Ring puckering of 2,3-dihydrothiophene

Let x measure the puckering of the five-membered ring in 2,3-dihydrothiophene (SMILES C1=CSCC1), as mass-weighted distance from planarity along a relaxed path, in units of 1.7 √u Å. In cm⁻¹, on the whole line,

H = −5.83 d²/dx² + V, V = −882.6x² + 362.8x⁴.

V was fitted to MP2/def2-TZVP energies for |x| ≤ 1.4 (rms error 5 cm⁻¹); the rounded numbers define H. Bound the lowest even and odd levels, E₀ and E₁, and their difference δ. All claims are about this model, not about experiment.

Bounds, including derived ones and any figure marked "at most", are rounded outwards (lower ones down, upper ones up). Widths, ratios and the percentage come from the printed numbers.

V has minima of −536.79 at x = ±1.103, with harmonic quantum 202.9. A tangent to V as a function of x² is an oscillator that lies under it:

V ≈ −537.96 + 0.96312x² + 362.8(x² − 1.2177)².

Dropping the last term gives E₀ ≥ −535.6, from −537.96 + √(5.83·0.96312). That falls short of the best upper bound below by 99% of the zero-point energy, 98.91. The tangent at x² = 1.228 gives E₁ ≥ −526.1, from −547.10 + 3√(5.83·8.4368).

Bazley and Fox keep part of what was dropped: R² ≥ RPR for any projector P. For that take

V = −2089.728 + 858.84x² + 362.8(x² − 2.4)².

Its oscillator has states |n⟩ at −2089.728 + 70.7604(2n + 1), and R = x² − 2.4 has ⟨n|R|n⟩ = 0.04120(2n + 1) − 2.4 and ⟨n + 2|R|n⟩ = 0.04120√((n + 1)(n + 2)). The rest of V is 362.8R². With P on the first N states of a given parity, only finitely many levels move. For N = 1, R|0⟩ = −2.359|0⟩ + 0.05826|2⟩, so the even block is

[−0.4, −49.9; −49.9, −1734.7],

with lowest eigenvalue at least −1737; the first unmoved even level is −1453. The smaller of the two bounds E₀, and is still below the tangent bound. Upper ends in the table are Ritz values in the same N + 1 states.

N | E₀ | E₁ | δ | width/final δ | time
1 | [−1737, −86] | [−1596, −138] | [−1510, 1599] | 2100000 | 7 ms
2 | [−1455, −202] | [−1314, −257] | [−1112, 1198] | 1600000 | 8 ms
4 | [−898, −380] | [−762, −405] | [−382, 493] | 600000 | 10 ms
6 | [−445.1, −435.9] | [−438.9, −437.5] | [−3, 8] | 7600 | 9 ms
8 | [−438.31, −437.84] | [−438.00, −437.86] | [−0.16, 0.45] | 420 | 10 ms
10 | [−437.8875, −437.8823] | [−437.8840, −437.8809] | [−0.0017, 0.0066] | 5.7 | 10 ms
12 | [−437.882792, −437.882729] | [−437.881334, −437.881276] | [0.00139, 0.00152] | 0.089 | 10 ms
14 | [−437.8827375, −437.8827362] | [−437.8812842, −437.8812828] | [0.0014520, 0.0014547] | 0.0019 | 20 ms
16 | [−437.882736427, −437.882736391] | [−437.881283087, −437.881283054] | [0.001453304, 0.001453373] | 4.7×10⁻⁵ | 20 ms

The two brackets separate at N = 12. At N = 6 the lower bound on E₀ is off by at most 7.3 and the upper one by at most 2.0. The last row also gives E₂ in [−251.74154, −251.74153] and E₃ in [−251.56722, −251.56721]. Since E₀ < V(0) = 0, the ground state of 2,3-dihydrothiophene dips at planarity; the higher eigenvalues of the last row's matrices show that exactly 6 levels lie below the barrier. The splitting is 43.568 to 43.572 MHz. E₃ − E₂ is 120 times δ. The semiclassical estimate 202.9·exp(−10.670)/√(eπ) = 0.00161, with the barrier integral at the harmonic level, is 1.11 times δ.

With the same V and other masses, and R chosen afresh for each:

change | kinetic coefficient | N | E₀ | δ | lower end/0.001453304
D for H throughout | 3.98 | 21 | [−454.684, −454.683] | [6.8930×10⁻⁵, 6.8931×10⁻⁵] | 0.0474
T for H throughout | 3.07 | 24 | [−464.486, −464.485] | [6.1057×10⁻⁶, 6.1058×10⁻⁶] | 0.00420

Gaps and ratios use the printed bounds unless stated. Intermediate decimals and uncertified values are each rounded from full precision. The final bounds are the row N = 16, and the worked block is the row N = 1.